Energy bounds for the spin-½ Heisenberg chain with bonds from the substitution A → ABBB, B → AA

An infinite chain has spins Sₙ of length ½ (ħ = 1). A bond of type A adds Sₙ·Sₙ₊₁ to H, and one of type B adds 0.25 Sₙ·Sₙ₊₁. The letters are those of the infinite word that A → ABBB, B → AA generates. Bound the ground-state energy per site, e.

Bounds are rounded outwards (lower ones down, upper ones up). Gaps come from the printed bounds.

The word begins ABBBAAAAAAABBBABBBABBBAB. The letter counts transform by [[1, 2], [3, 0]], with leading eigenvalue 3, so A and B have frequencies 1/2 and 1/2. Counting longer words in the substituted ones gives theirs likewise. Share each term equally among the windows of three spins that hold it. H is the sum of the windows' operators, so e is at least the mean of their lowest levels.

bonds | frequency | operator | lowest level
AA | 1/3 | 0.5 S₁·S₂ + 0.5 S₂·S₃ | −0.5
AB | 1/6 | 0.5 S₁·S₂ + 0.125 S₂·S₃ | −(5 + 2√13)/32 ≈ −0.3816
BA | 1/6 | 0.125 S₁·S₂ + 0.5 S₂·S₃ | −(5 + 2√13)/32 ≈ −0.3816
BB | 1/3 | 0.125 S₁·S₂ + 0.125 S₂·S₃ | −0.125

So e ≥ −0.3356.

On four spins equal shares give −0.3494. Shares may depend on the word, if they still add up along the chain. These optimized and rounded ones do better:

bonds | frequency | operator | lowest level
AAA | 5/18 | 0.25 S₁·S₂ + 0.5 S₂·S₃ + 0.25 S₃·S₄ | −0.5
AAB | 1/18 | 0.25 S₁·S₂ + 0.75 S₂·S₃ + 0.2 S₃·S₄ | −(12 + 3√19)/40 ≈ −0.62692
ABB | 1/6 | 0.05 S₃·S₄ | −0.0375
BAA | 1/18 | 0.2 S₁·S₂ + 0.75 S₂·S₃ + 0.25 S₃·S₄ | −(12 + 3√19)/40 ≈ −0.62692
BAB | 1/9 | 0.2 S₁·S₂ + S₂·S₃ + 0.2 S₃·S₄ | −(7 + 2√19)/20 ≈ −0.78589
BBA | 1/6 | 0.05 S₁·S₂ | −0.0375
BBB | 1/6 | 0.05 S₁·S₂ + 0.15 S₂·S₃ + 0.05 S₃·S₄ | −(5 + 2√7)/80 ≈ −0.12864

So e ≥ −0.3299.

On five spins equal shares give −0.3242. These optimized and rounded ones do better:

bonds | frequency | operator | lowest level
AAAA | 2/9 | 0.15 S₁·S₂ + 0.35 S₂·S₃ + 0.35 S₃·S₄ + 0.15 S₄·S₅ | −0.4676
AAAB | 1/18 | 0.15 S₁·S₂ + 0.35 S₂·S₃ + 0.55 S₃·S₄ + 0.15 S₄·S₅ | −0.5813
AABB | 1/18 | 0.15 S₁·S₂ + 0.3 S₂·S₃ + 0.1 S₃·S₄ + 0.1 S₄·S₅ | −0.3250
ABBB | 1/6 | 0.05 S₃·S₄ | −0.0375
BAAA | 1/18 | 0.15 S₁·S₂ + 0.55 S₂·S₃ + 0.35 S₃·S₄ + 0.15 S₄·S₅ | −0.5813
BABB | 1/9 | 0.1 S₁·S₂ + 0.5 S₂·S₃ + 0.15 S₃·S₄ + 0.1 S₄·S₅ | −0.4628
BBAA | 1/18 | 0.1 S₁·S₂ + 0.1 S₂·S₃ + 0.3 S₃·S₄ + 0.15 S₄·S₅ | −0.3250
BBAB | 1/9 | 0.1 S₁·S₂ + 0.15 S₂·S₃ + 0.5 S₃·S₄ + 0.1 S₄·S₅ | −0.4628
BBBA | 1/6 | 0 | 0

So e ≥ −0.3138.

From above, cut the chain into blocks in symmetrized ground states, so that cut bonds average to zero. For example, open blocks have ground energies −0.750 for A, −0.188 for B, −1.616 for AAA, −1.135 for AAB, −0.948 for ABB, −0.808 for BAB and −0.404 for BBB. Optimized cuts give e ≤ −0.281 for blocks of up to 2 spins, −0.295 for 4, −0.296 for 6, −0.3038 for 8, −0.3045 for 10, −0.3048 for 12 and −0.3049 for 14. With up to six, the main blocks are ABBBA (33% of the spins), AAAAA (22%) and BBABB (22%). After 6 substitutions A and B become blocks of 862 and 596 spins that tile the chain with the frequencies of A and B. On them, matrix-product states of bond dimension 16 have energies of at most −272.07 and −173.84, so the mean energy over the mean length gives e ≤ −0.3058.

In the optimized lower bounds below, each window may pass to the next any operator on their common spins, which can beat the shares printed above. A gap is the distance to −0.3058, as a fraction of |e| ≈ 0.3058.

spins | words | equal shares | gap | optimized | gap | time
3 | 4 | −0.3356 | 9.7% | −0.3356 | 9.7% | 0.1 s
4 | 7 | −0.3494 | 14% | −0.329 | 7.6% | 0.3 s
5 | 9 | −0.3242 | 6.0% | −0.3132 | 2.4% | 0.3 s
6 | 11 | −0.328 | 7.3% | −0.3123 | 2.1% | 0.7 s
7 | 13 | −0.319 | 4.3% | −0.3085 | 0.88% | 1 s
8 | 16 | −0.320 | 4.6% | −0.3075 | 0.56% | 11 s

Hence −0.3075 ≤ e ≤ −0.3058. The lower bound comes from the optimized windows of eight spins in this table, by a separate certificate that is not printed.